Grand potential of free fermions on a three-dimensional net with coordination 5 and 9 at T = 1

The infinite net has sites A and B in each cell (r₁,r₂,r₃). The bonds are A–A(0,0,1), A–B, A–B(−1,0,0), A–B(0,0,−1), B–B(0,1,0), B–B(0,0,1), B–B(0,1,−1) and their translates, where a bare letter means cell 0. Spinless fermions hop with the one-particle matrix h, whose elements are −1 on every bond, with site energies 1 on A and −1 on B measured from the chemical potential. With Boltzmann's constant 1, bound W = −T ln 2 − Ω, where Ω is the grand potential per site.

Bounds are rounded outwards (lower ones down, upper ones up), and the gaps between them come from the printed numbers.

Over h's eigenvalues ε, Ω = ⟨ε⟩/2 − T⟨ln 2cosh(ε/2T)⟩. So W is the mean of g(x) = ln cosh((1/2)√x) over the spectrum of x = h². As a sum of T ln(1 + x/ν²) over Matsubara frequencies ν, g has derivatives of alternating sign. The absolute entries of h map the site weights (1, 2) to (9, 17), at most 9 times as much, so x ≤ 81.

Summing the squares in a row of hᵏ gives the diagonal of h²ᵏ.
At A, h²: 6×1² = 6; h⁴: 6² + 8×2² + 16×1² = 84; h⁶: 2×18² + 16² + 2×14² + 2×8² + 4×7² + 2×6² + 11×4² + 20×3² + 11×2² + 26×1² = 2118.
At B, h²: 10×1² = 10; h⁴: 10² + 2×5² + 4×4² + 14×2² + 18×1² = 288; h⁶: 40² + 2×34² + 4×32² + 2×18² + 16² + 4×14² + 4×12² + 4×9² + 2×8² + 4×7² + 2×6² + 14×4² + 32×3² + 11×2² + 18×1² = 11566.

For k = 0, 1, …, the moments mₖ = ⟨xᵏ⟩ begin 1, 8, 186, 6842, 309270, 15371798, 805604034, 43744373632. The means of (81 − x)xᵏ begin 73, 462, 8224, 244932, 9679072, 439511604.

A Gauss, Radau or Lobatto rule replaces the spectrum by a few weighted nodes with the same moments up to order K, fixing none, one or both ends of x's range as nodes. The others are the roots of a polynomial that is orthogonal under the weight which vanishes at those ends. The rule integrates a Hermite interpolant of g, whose remainder has one sign, so rules with a node at 0 give lower bounds and the others upper bounds.
K = 1: Lobatto gives (73/81) g(0) + (8/81) g(81), so W ≥ 0.375.
   Gauss gives g(8), so W ≤ 0.779.
K = 2: Radau gives (61/93) g(0) + (32/93) g(93/4), so W ≥ 0.593.
   Radau gives 0.9776 g(462/73) + (122/5451) g(81) ≈ 0.6280 + 0.0852, so W ≤ 0.714.
K = 3: Lobatto gives 0.5808 g(0) + 0.4107 g(4112/231) + 0.008516 g(81) ≈ 0 + 0.588 + 0.032, so W ≥ 0.620.
   Gauss, from the roots of 61x² − 2677x + 10070, gives 0.8919 g(4.155) + 0.1081 g(39.73) ≈ 0.400 + 0.266, so W ≤ 0.666.
K = 4: Radau, from the roots of 5035x² − 300387x + 2677814, gives 0.4523 g(0) + 0.4942 g(10.91) + 0.05352 g(48.75) ≈ 0 + 0.491 + 0.150, so W ≥ 0.641.
   Radau, from the roots of 96727x² − 3520137x + 11381102, gives 0.85449 g(3.587) + 0.14215 g(32.81) + 0.0033564 g(81) ≈ 0.337 + 0.309 + 0.013, so W ≤ 0.659.
K = 5: Lobatto, from the roots of x² − 53.980x + 430.74, gives 0.4222 g(0) + 0.51028 g(9.735) + 0.066398 g(44.24) + 0.0011670 g(81) ≈ 0 + 0.4644 + 0.1749 + 0.0044, so W ≥ 0.6437.
   Gauss, from the roots of 605614x³ − 44665707x² + 696646241x − 1408959414, gives 0.72914 g(2.3715) + 0.23467 g(18.580) + 0.036187 g(52.802) ≈ 0.19765 + 0.34624 + 0.10642, so W ≤ 0.6504.

Gaps are relative to the last row's midpoint, W ≈ 0.647, and some odd K are skipped.
K | W ≥ | W ≤ | gap/W
6 | 0.6460 | 0.6489 | 0.45%
7 | 0.6464 | 0.6476 | 0.19%
8 | 0.64689 | 0.64739 | 0.077%
10 | 0.647075 | 0.647168 | 0.014%
12 | 0.647106 | 0.647125 | 0.0029%
14 | 0.6471120 | 0.6471156 | 0.00056%
These rules and 14 exact moments took 0.2 s. The high-temperature series begins 1 − 31/32 + 3421/1440 − 175253/21504 ≈ −5.743, with growing terms from the second on. Over a range of T, K = 8 gives:
T | W ≥ | W ≤
4 | 0.236784 | 0.236785
2 | 0.420534 | 0.420537
1 | 0.64689 | 0.64739
1/2 | 0.840 | 0.851
1/4 | 0.955 | 0.996

The derivatives of ½√x tanh(√x/2T) and of √x alternate too. At K = 14, the first gives the energy −0.970583 ≤ ⟨H − μN⟩ ≤ −0.970542 per site, hence for the entropy s = (⟨H − μN⟩ − Ω)/T, 0.369676 ≤ s ≤ 0.369721. The second gives −1.148 ≤ Ω ≤ −1.106 at T = 0.